Barta's bound for the Heisenberg model on a 20-site fragment of the honeycomb lattice

For 20 spins 1/2, H = Σ Sᵢ·Sⱼ over 23 bonds: 1–2, 2–4, 3–4, 3–6, 4–7, 5–6, 5–9, 6–10, 7–8, 7–11, 8–12, 9–13, 10–11, 10–14, 11–15, 12–16, 13–14, 14–17, 15–16, 15–18, 17–18, 18–19, 19–20. Bound the lowest energy E with total Sᶻ = 0, and the step from E to the lowest energy with Sᶻ = 1.

Bounds are rounded outwards (lower ones down, upper ones up) unless marked “about”. Errors and the step's range come from the printed bounds.

Rotating the sublattice {1,4,6,8,9,11,14,16,18,20} by π about z (Marshall) makes every exchange element −1/2, so E ≥ min Hψ/ψ for any ψ > 0 on the 184,756 configurations with 10 spins down. By Lieb–Mattis the ground state has spin (10 − 10)/2 = 0, so E is its energy. If a counts antiparallel bonds, ψ = 1 has Hψ/ψ = 5.75 − a. As a is at most 23 and averages 23×2×10×10/(20×19) = 230/19, −17.25 ≤ E ≤ −6.355.

Take ψ = tᵃ with t = 1.35. Exchanging an antiparallel bond's spins adds −½t^(the change in a) to the diagonal energy. The worst configuration at 11 of the 21 values of a:
a | configurations | down spins of the worst | Hψ/ψ
23 | 2 | {2,3,5,7,10,12,13,15,17,19} | −5.75 − ½(2t⁻¹ + 4t⁻² + 10t⁻³ + 7t⁻⁴) ≥ −10.675
21 | 14 | {1,4,5,7,10,12,13,15,17,19} | −4.75 − ½(t + 5t⁻¹ + 6t⁻² + 5t⁻³ + 4t⁻⁴) ≥ −10.542
19 | 412 | {2,3,5,7,11,12,13,15,17,19} | −3.75 − ½(t⁴ + 8t⁻¹ + 6t⁻² + 4t⁻³) ≥ −10.833
17 | 3600 | {2,4,6,8,9,10,14,16,18,19} | −2.75 − ½(t⁴ + 2t + 2 + 8t⁻¹ + 4t⁻²) ≥ −10.822
15 | 14,908 | {2,4,6,8,9,10,12,14,18,19} | −1.75 − ½(t⁴ + 2t² + 3t + 1 + 6t⁻¹ + 2t⁻²) ≥ −10.530
13 | 28,944 | {1,3,6,8,9,10,12,14,18,19} | −0.75 − ½(t⁴ + 2t³ + 2t² + 3t + 3t⁻¹ + 2t⁻²) ≥ −10.379
11 | 27,768 | {1,3,6,8,10,12,13,14,18,19} | 0.25 − ½(t⁴ + 3t³ + 3t² + 3t + t⁻¹) ≥ −10.231
9 | 13,772 | {1,5,7,8,9,11,13,15,18,19} | 1.25 − ½(2t⁴ + 4t³ + t² + 2t) ≥ −9.254
7 | 2866 | {1,2,5,6,9,10,11,12,15,16} | 2.25 − ½(3t⁴ + 2t³ + 2t²) ≥ −7.016
5 | 214 | {5…12,15,16} | 3.25 − ½(3t⁴ + t³ + t²) ≥ −3.874
3 | 4 | {1…6,9,10,13,14} | 4.25 − ½(2t⁴ + t³) ≥ −0.302
The other values of a give at least −10.827, so E ≥ −10.833. Raising t worsens the row a = 17, and lowering it a = 19. Numerically, those values of a hold 16% and 15% of the true state's weight.

For comparison, H is the sum of the stars of 1, 2 and 3 bonds around {1,4,6,8,9,11,14,16,18,20}, with the minima −(1 + 2)/4, −(2 + 2)/4 and −(3 + 2)/4, so E ≥ −2×0.75 − 3×1 − 5×1.25 = −10.75.

The eigenvector certifies −9.54774 ≤ E ≤ −9.54773. Barta's and Rayleigh's bounds, each optimized, with parameters counted after symmetry and errors relative to that upper end:
  tᵃ (1 parameter, 0.4 s): −10.828 (13%) and −8.958 (6.2%)
  a factor per bond (12 parameters, 0.8 s): −10.409 (9.0%) and −9.235 (3.3%)
  + pairs at distance 2 (31 parameters, 1 s): −10.245 (7.3%) and −9.362 (1.9%)
  + all pairs (90 parameters, 22 s): −9.900 (3.7%) and −9.498 (0.52%)
Rayleigh's best t is about 1.595, and at its unrounded value Barta's bound is about −16.3.

With 9 spins down, such functions give [−9.668, −9.188]. So by them alone the singlet–triplet gap lies between −9.668 + 9.498 = −0.17 and −9.188 + 9.9 = 0.712, which doesn't even show its sign. That sector's eigenvector certifies [−9.22716, −9.22715], and the two eigenvectors narrow the difference to [0.32057, 0.32059].